Bottom of the lowest band, from local energies, in a base-centred orthorhombic lattice with space group Cmcm

A particle in the infinite continuum has H = −∇² + V, where

V = −6 C₁ + 2 C₂
C₁ = cos x sin y sin z
C₂ = sin 2y sin z

The coordinates are the phases bᵢ·r of the conventional cell's reciprocal basis, so ∇² = ∂x² + 1.5∂y² + 2∂z², with energies in units of ħ²b₁²/2m. Reciprocal vectors G = (h, j, l) have integer entries with h + j even, and |G|² = h² + 1.5j² + 2l². Bound the least energy E₀, which is measured from V's mean.

Bounds are rounded outwards (lower ones down, upper ones up). Percentages come from the printed numbers.

Term by term V ≥ −(6×1 + 2×1) = −8, and subdividing the cell proves V ≥ v = −6.98. To improve on E₀ ≥ −6.98, write H = (∇ + ∇S)†·(∇ + ∇S) + ε, with S real and periodic. Here ε = V + ∇²S − |∇S|² is the local energy of exp(−S). The first term is nonnegative and annihilates exp(−S), so min ε ≤ E₀ ≤ max ε (Barta).

Build S from C₁ and C₂. Each symmetrized wave C below has −∇²C = tC, so its coefficient in ∇Cᵢ·∇Cⱼ is that in CᵢCⱼ times (tᵢ + tⱼ − t)/2.

wave | t | size at most
C₁ | 4.5 | 1
C₂ | 8 | 1
C₃ = cos x cos y | 2.5 | 1
C₄ = cos 2x | 4 | 1
C₅ = cos 2y | 6 | 1
C₆ = cos 2z | 8 | 1
C₇ = cos 2x cos 2y | 10 | 1
C₈ = cos x cos y cos 2z | 10.5 | 1
C₉ = cos 2x cos 2z | 12 | 1
C₁₀ = cos 2y cos 2z | 14 | 1
C₁₁ = cos x cos 3y | 14.5 | 1
C₁₂ = cos 2x cos 2y cos 2z | 18 | 1
C₁₃ = cos x cos 3y cos 2z | 22.5 | 1
C₁₄ = cos 4y | 24 | 1
C₁₅ = cos 4y cos 2z | 32 | 1

C₁² = 1/8 + (1/8) C₄ − (1/8) C₅ − (1/8) C₆ − (1/8) C₇ − (1/8) C₉ + (1/8) C₁₀ + (1/8) C₁₂, so |∇C₁|² = 9/16 + (5/16) C₄ − (3/16) C₅ − (1/16) C₆ + (1/16) C₇ + (3/16) C₉ − (5/16) C₁₀ − (9/16) C₁₂
C₁C₂ = (1/4) C₃ − (1/4) C₈ − (1/4) C₁₁ + (1/4) C₁₃, so ∇C₁·∇C₂ = (5/4) C₃ − (1/4) C₈ + (1/4) C₁₁ − (5/4) C₁₃
C₂² = 1/4 − (1/4) C₆ − (1/4) C₁₄ + (1/4) C₁₅, so |∇C₂|² = 2 − C₆ + C₁₄ − 2 C₁₅

For S = s₁C₁ + s₂C₂, ε has mean −0.5625 s₁² − 2 s₂², and its terms include C₁ times −6 − 4.5 s₁ and C₂ times 2 − 8 s₂.

The coefficients −4/3 and 0.25 would make ∇²S cancel V. Tuned for a term-by-term estimate, S = −0.67 C₁ + 0.25 C₂ gives
ε = −0.37750625 − 2.985 C₁ + 0.41875 C₃ − 0.14028125 C₄ + 0.08416875 C₅ + 0.09055625 C₆ − 0.02805625 C₇ − 0.08375 C₈ − 0.08416875 C₉ + 0.14028125 C₁₀ + 0.08375 C₁₁ + 0.25250625 C₁₂ − 0.41875 C₁₃ − 0.0625 C₁₄ + 0.125 C₁₅.
The waves add up to at most 4.998 in size, so E₀ ≥ −5.38.

Tuned for the true minimum, S = −0.79 C₁ + 0.21 C₂ gives
ε = −0.43925625 − 2.445 C₁ + 0.32 C₂ + 0.41475 C₃ − 0.19503125 C₄ + 0.11701875 C₅ + 0.08310625 C₆ − 0.03900625 C₇ − 0.08295 C₈ − 0.11701875 C₉ + 0.19503125 C₁₀ + 0.08295 C₁₁ + 0.35105625 C₁₂ − 0.41475 C₁₃ − 0.0441 C₁₄ + 0.0882 C₁₅.
At (0, π/2, π/2), ε ≈ −2.71, and subdivision proves −2.75 ≤ ε ≤ 2.6 everywhere.

Since min ε is concave in S, it can be maximized numerically, and then proved by subdivision. The listed waves join S in order of their terms' sizes in the last ε above. The shortfall is measured from the upper end of −1.270 ≤ E₀ ≤ −1.269, which Ritz's method and a Schur complement give in 613 fully symmetric functions (the ground state is positive, so it has that symmetry).

waves in S | rounded coefficients of C₁, C₂ | E₀ ≥ | relative shortfall | time
C₁ and C₂ | −0.79, 0.21 | −2.75 | 117% | 70 ms
+ C₃, C₁₃ | −0.94, 0.20 | −2.36 | 86% | 0.2 s
+ C₄, C₁₀, C₁₂ | −1.2, 0.19 | −1.80 | 42% | 1.4 s
+ C₅, C₆, C₇, C₈, C₉, C₁₁, C₁₄, C₁₅ | −1.2, 0.20 | −1.61 | 27% | 0.7 s
+ 15 more from the previous row's ε | −1.3, 0.20 | −1.39 | 9.5% | 1.3 s

Add one wave to C₁ and C₂ and optimize again, for six of the 13 others. C₃ with a rounded coefficient of 0.14 gives E₀ ≥ −2.45 (removing 20% of the shortfall), C₄ with −0.11 gives −2.44 (21%), C₅ with −0.026 gives −2.62 (8.8%), C₁₀ with 0.047 gives −2.41 (23%), C₁₂ with 0.054 gives −2.32 (29%) and C₁₃ with −0.031 gives −2.39 (24%).

Second-order perturbation theory gives −6²×(1/8)/4.5 − 2²×(1/4)/8 ≈ −1.125, which is provably too high, by about 11% of |E₀|.